Sum-rule bounds on the Van Vleck susceptibility of trans-diazene

trans-Diazene, HNNH, is a chain H–N–N–H with dihedral angle τ (0° is cis), with its middle bond along z, lying in the yz plane when planar. It has N–H = 1.04 Å, N–N = 1.24 Å, ∠HNN = 107° and τ = 180°. Ĥ is the Coulomb Hamiltonian of 10 electrons (6 more are frozen) in 10 orbitals: 2bu² 3ag² 3bu² 1au² 4ag² of Hartree–Fock (RHF) in aug-cc-pVDZ, and the 5 virtual combinations spanning their coupled response to a magnetic field along z. Its rounded integrals define a finite-basis problem, not the continuum one. Energies are in Eh, with totals counted from E(RHF) = −110.019 Eh. The Fock levels are 2bu −0.939 (71% on N), 3ag −0.672 (73% on N), 3bu −0.651 (95% on N), 1au −0.521 (100% on N), 4ag −0.408 (87% on N), v₁ 0.129 (100% on N), v₂ 0.689, v₃ 0.758, v₄ 0.858 and v₅ 0.984. Percentages are uncertified weights of orbitals on sets of like atoms and, below, of vectors in excitations i → a of the RHF determinant (only the largest are listed).

ψ is the lowest of 4936 ¹Ag states (in C₂h). An excited state n, at ω above it, has strength s = |⟨n|L_z|ψ⟩|², with the electrons' angular momentum taken about the centre of nuclear charge. Bound ξ_zz = ½Σs/ω in atomic units, from the sums m_k = Σsωᵏ, which are expectation values in ψ, and a sharp floor under ω. Bounds are rounded outwards. Widths are taken from the printed bounds; other table entries, intermediate steps and diagnostics use unrounded values.

L_z takes ψ into 4836 excited ¹Bg states, as 53% 4ag → v₁, 13% 3ag → v₁ and 8.2% 2bu → v₅. The lowest (92% 4ag → v₁) has ω ≥ Δ = 0.129. Both ψ and Δ come from an untimed diagonalization, and are then verified. The sums are m₀ = 3.07529, m₁ = 1.52246, m₂ = 1.46781 and m₃ = 1.82483. Putting every ω at Δ gives Unsöld's ξ_zz ≤ ½m₀/Δ = 1.5376/0.129 ≈ 12.0. The mean is a₁ = m₁/m₀ = 0.49506, so by convexity ξ_zz ≥ 1.5376/0.49506 ≈ 3.10. With the variance b₁² = m₂/m₀ − a₁² ≈ 0.23220, the worst case is a 2×2 matrix with elements a₁, b₁ and a* that has one level at Δ. That needs a* = 0.129 + 0.23220/(0.49506 − 0.129) ≈ 0.7633, so ξ_zz ≤ 1.5376/(0.49506 − 0.23220/0.7633) ≈ 8.06. From m₃ the true element is a₂ ≈ 1.043, and 1.5376/(0.49506 − 0.23220/1.043) ≈ 5.64 is a lower bound again. In general the sums through m_2k fix k Lanczos steps, and ξ_zz = ½m₀/(a₁ − b₁²/(a₂ − b₂²/…)). As the derivatives of 1/ω alternate in sign, this is too low when cut off after a_k (Gauss), and too high when closed by the a* that puts a pole at Δ (Radau):
k | a_k | b_k | a* | ξ_zz ≥ | ≤ | width/middle
1 | 0.4951 | 0.4819 | 0.7633 | 3.10 | 8.06 | 89%
2 | 1.043 | 0.4885 | 0.9828 | 5.64 | 7.51 | 28%
3 | 1.541 | 0.7998 | 1.274 | 6.58 | 7.34 | 11%
4 | 2.065 | 0.9913 | 1.372 | 6.93 | 7.27 | 4.8%
5 | 2.188 | 1.262 | 2.079 | 7.09 | 7.25 | 2.2%
6 | 2.867 | 1.385 | 2.563 | 7.179 | 7.240 | 0.85%
7 | 3.819 | 1.686 | 2.390 | 7.212 | 7.237 | 0.35%
8 | 4.172 | 1.994 | 2.362 | 7.222 | 7.236 | 0.19%
9 | 4.633 | 2.139 | 2.143 | 7.2269 | 7.2340 | 0.098%

The 9 steps take 230 ms. At k = 2, Gauss puts the rounded strengths 2.297 at 0.215 and 0.778 at 1.323, and Radau 1.741 at 0.129, 1.016 at 0.770 and 0.318 at 1.622. The uncertified spectrum's main lines are 1.59 at 0.130 (92% 4ag → v₁), 0.471 at 0.385 (94% 3ag → v₁) and 0.294 at 0.797 (87% 4ag → v₃). Radau's pole at Δ gives 90% of its bound, and the real level 85% of ξ_zz. The upper side has 15% of the unrounded slack.

For comparison, coupled Hartree–Fock with all electrons and all of aug-cc-pVDZ gives ξ_zz = 8.05 (uncertified).